The terms of spin 0 of g¹⁰ with a reversed quadrupole force: a test of Hund's first rule by pair counting

Ten electrons occupy the 18 states of one l = 4 shell, without spin–orbit coupling. With n_λ the number of pairs of orbital angular momentum λ,
H = 79 n₀ − 100 n₁ − 46 n₂ − 53 n₃ + 23 n₄ + 31 n₅ + 72 n₆ − 2 n₇ − 38 n₈,
scaled and rounded from Coulomb repulsion on a sphere's surface, with the monopole part dropped and the quadrupole part reversed. Bound E, the lowest of the 342 terms of spin 0, and compare it with the term that Hund's rules pick.

Bounds are rounded outwards (lower ones down, upper ones up), the certificate's collected terms down, and the distance to Hund's term down. Gaps and percentages come from the printed numbers.

Hund's term ⁹G occurs once and contains the determinant with m = 4, …, −4 up and m = 4 down. That has n₀ = 1/9, n₁ = 10/3, n₂ = 5/9, n₃ = 70/9, n₄ = 1, n₅ = 110/9, n₆ = 13/9, n₇ = 50/3 and n₈ = 17/9, so E(⁹G) ≈ −361.56. Likewise m = 4, 3, 2, 1, 0 up and m = 4, 3, 2, 1, 0 down is a ¹Z state with n₀ = 1/9, n₁ = 1, n₂ ≈ 0.772, n₃ = 127/33, n₄ ≈ 2.05, n₅ = 340/39, n₆ = 410/99, n₇ ≈ 16.43 and n₈ ≈ 7.92, so, from the unrounded numbers, E ≤ −48.9.

Minimizing ⟨H⟩ over mean n_λ ≥ 0, under conditions that every state obeys, bounds E from below. Of the 45 pairs, spin 0 makes Y = n₁ + n₃ + n₅ + n₇ = S(S + 1)/2 + 3·10·8/8 = 30 triplets. So E ≥ −3690.0, at n₁ = 30 and n₂ = 15. The squares of the charge and spin multipoles of rank k ≤ 8 can't be negative: G_k = 10 + 2 Σ R_k n_λ ≥ 0 and G′_k = 30 + 2 (Σ_(λ odd) − 3 Σ_(λ even)) R_k n_λ ≥ 0, with the 6j symbol R_k = 9(−1)^λ{4 4 λ; 4 4 k}. The eight holes form pairs too. In a channel of w = 2λ + 1 (singlet) or 3(2λ + 1) (triplet) states, reordering the operators counts h_λ = n_λ + w(1 − 2·10/18) ≥ 0 of them, so n₀ ≥ 1/9, n₁ ≥ 1, n₂ ≥ 5/9, n₃ ≥ 7/3, n₄ ≥ 1, n₅ ≥ 11/3, n₆ ≥ 13/9, n₇ ≥ 5 and n₈ ≥ 17/9. With v particles unpaired (the seniority), the quasi-spin Casimir gives n₀ = (10 − v)(10 − v)/36. The levels divide into 1 with v = 0, 4 with v = 2, 37 with v = 4, 130 with v = 6 and 170 with v = 8, so n₀ ≤ 25/9.

Each step imposes the violated condition that raises the bound most. Only the closest runners-up are named, and bounds come from the unrounded minima.
1. G₈ = 10 + (24310 n₀ − 19448 n₁ + 12376 n₂ − 6188 n₃ + 2380 n₄ − 680 n₅ + 136 n₆ − 17 n₇ + n₈)/12155 is −22.7 there. Imposing G₈ ≥ 0 gives E ≥ −2710.9, at n₁ = 55/6, n₂ = 15 and n₃ = 125/6. In its place, G₁ (which was −73) would give −2735.2, G′₈ (which was −64) would give −2794.4 and G₃ (which was −39) would give −2966.1.
2. G₁ = 10 − (20 n₀ + 19 n₁ + 17 n₂ + 14 n₃ + 10 n₄ + 5 n₅ − n₆ − 8 n₇ − 16 n₈)/10 is −62.1 there. Imposing G₁ ≥ 0 gives E ≥ −1842.8, at n₂ ≈ 1.92, n₃ ≈ 23.48, n₇ ≈ 6.52 and n₈ ≈ 13.08. In its place, G′₈ (which was −41) would give −2171.9, n₅ ≥ 11/3 would give −2474.5 and n₆ ≥ 13/9 would give −2477.8.
3. G′₂ = 30 − (4620 n₀ − 1309 n₁ + 2649 n₂ − 334 n₃ − 690 n₄ + 665 n₅ − 2373 n₆ + 392 n₇ + 2352 n₈)/770 is −9.7 there. Imposing G′₂ ≥ 0 gives E ≥ −1625.7, at n₂ ≈ 1.59, n₃ ≈ 22.85, n₆ ≈ 1.66, n₇ ≈ 7.15 and n₈ ≈ 11.75. In its place, n₅ ≥ 11/3 would give −1645.9.
4. Imposing n₅ ≥ 11/3 gives E ≥ −1374.4, at n₂ ≈ 1.00, n₃ ≈ 21.28, n₅ = 11/3, n₆ ≈ 2.07, n₇ ≈ 5.05 and n₈ ≈ 11.92. In its place, n₀ ≥ 1/9 would give −1611.5.
5. Imposing n₀ ≥ 1/9 gives E ≥ −1360.2, at n₀ = 1/9, n₂ ≈ 0.820, n₃ ≈ 21.35, n₅ = 11/3, n₆ ≈ 2.10, n₇ ≈ 4.98 and n₈ ≈ 11.97. In its place, n₄ ≥ 1 would give −1365.3.
6. Imposing n₄ ≥ 1 gives E ≥ −1351.1, at n₀ = 1/9, n₂ ≈ 0.498, n₃ ≈ 21.08, n₄ = 1, n₅ = 11/3, n₆ ≈ 1.48, n₇ ≈ 5.26 and n₈ ≈ 11.91. In its place, G′₁ (which was −51) would give −1355.4.
7. G′₁ = 30 + (60 n₀ − 19 n₁ + 51 n₂ − 14 n₃ + 30 n₄ − 5 n₅ − 3 n₆ + 8 n₇ − 48 n₈)/10 is −48.5 there. Imposing G′₁ ≥ 0 gives E ≥ −1346.5, at n₀ = 1/9, n₁ ≈ 6.744, n₂ ≈ 4.210, n₃ ≈ 7.284, n₄ = 1, n₅ = 11/3, n₆ ≈ 1.406, n₇ ≈ 12.305 and n₈ ≈ 8.274. In its place, G₄ (which was −9.0) would give −1347.8.
8. G₃ = 10 − (770 n₀ + 539 n₁ + 167 n₂ − 191 n₃ − 365 n₄ − 245 n₅ + 119 n₆ + 392 n₇ − 196 n₈)/385 is −3.35 there. Imposing G₃ ≥ 0 gives E ≥ −1332.7, at n₀ = 1/9, n₁ ≈ 6.23, n₂ ≈ 3.43, n₃ ≈ 7.92, n₄ ≈ 2.54, n₅ = 11/3, n₆ ≈ 0.454, n₇ ≈ 12.19 and n₈ ≈ 8.47. In its place, n₆ ≥ 13/9 would give −1341.4.
9. Imposing n₆ ≥ 13/9 gives E ≥ −1275.5, at n₀ = 1/9, n₁ ≈ 5.39, n₂ ≈ 3.97, n₃ ≈ 8.95, n₄ ≈ 1.28, n₅ = 11/3, n₆ = 13/9, n₇ ≈ 12.00 and n₈ ≈ 8.19.
Now all 26 hold. For a certificate, subtract the conditions with rounded multipliers, collect terms, and give all 45 pairs the lowest coefficient:
H ≥ H − 30.089 G₁ − 10.11 G′₂ − 56.738 h₅ − 181.68 h₀ − 11.573 G′₁ − 20.553 G₃ − 57.833 h₆ − 0.919 (Y − 30)
≥ −817.578 − 10.174 n₀ − 10.174 n₁ − 10.175 n₂ − 10.174 n₃ − 10.175 n₄ − 10.174 n₅ − 10.175 n₆ − 10.175 n₇ − 10.174 n₈
≥ −817.578 − 45·10.175 ≥ −1275.5.

The best S = 0 vector in 1,070 determinants, with n_λ ≈ 0.43, 4.54, 2.28, 7.89, 2.52, 6.42, 2.94, 11.15, 6.83, gives E ≤ −756.8. Its excess of 518.7 over −1275.5 comes from the certificate's terms (multiplier times value in the unrounded state), led by 56.738·2.75 for h₅ (30%), 10.11·9.94 for G′₂ (19%), 57.833·1.49 for h₆ (17%), 20.553·3.40 for G₃ (13%) and 181.68·0.318 for h₀ (11%). The linear program (4 ms) leaves a gap of 131% of 395.2, that vector's distance to ⁹G. For O cubic in the fermion operators, O†O + OO† ≥ 0 has no three-body part. These T1 and T2 conditions (0.2 s) raise the bound to −869.0 (gap 28%).
So −507.5 ≤ E − E(⁹G) ≤ −395.2, with the lower bound from the run with T1 and T2, whose own certificate isn't printed. The trial state proves that ⁹G isn't the ground term.

Lower and upper bounds on the lowest term of each spin, measured from ⁹G:
S | how many | linear program | + T1, T2 | at most
4 | 1 | −107.9 | −72.6 | 0.0
3 | 27 | −482.8 | −289.7 | −99.4
2 | 198 | −757.6 | −401.9 | −265.9
1 | 502 | −879.9 | −476.5 | −334.7
0 | 342 | −914.0 | −507.5 | −395.2
⁹G is the only term with S = 4, so that row is exactly 0.
These bounds leave S = 2, 1 or 0 open for the ground state.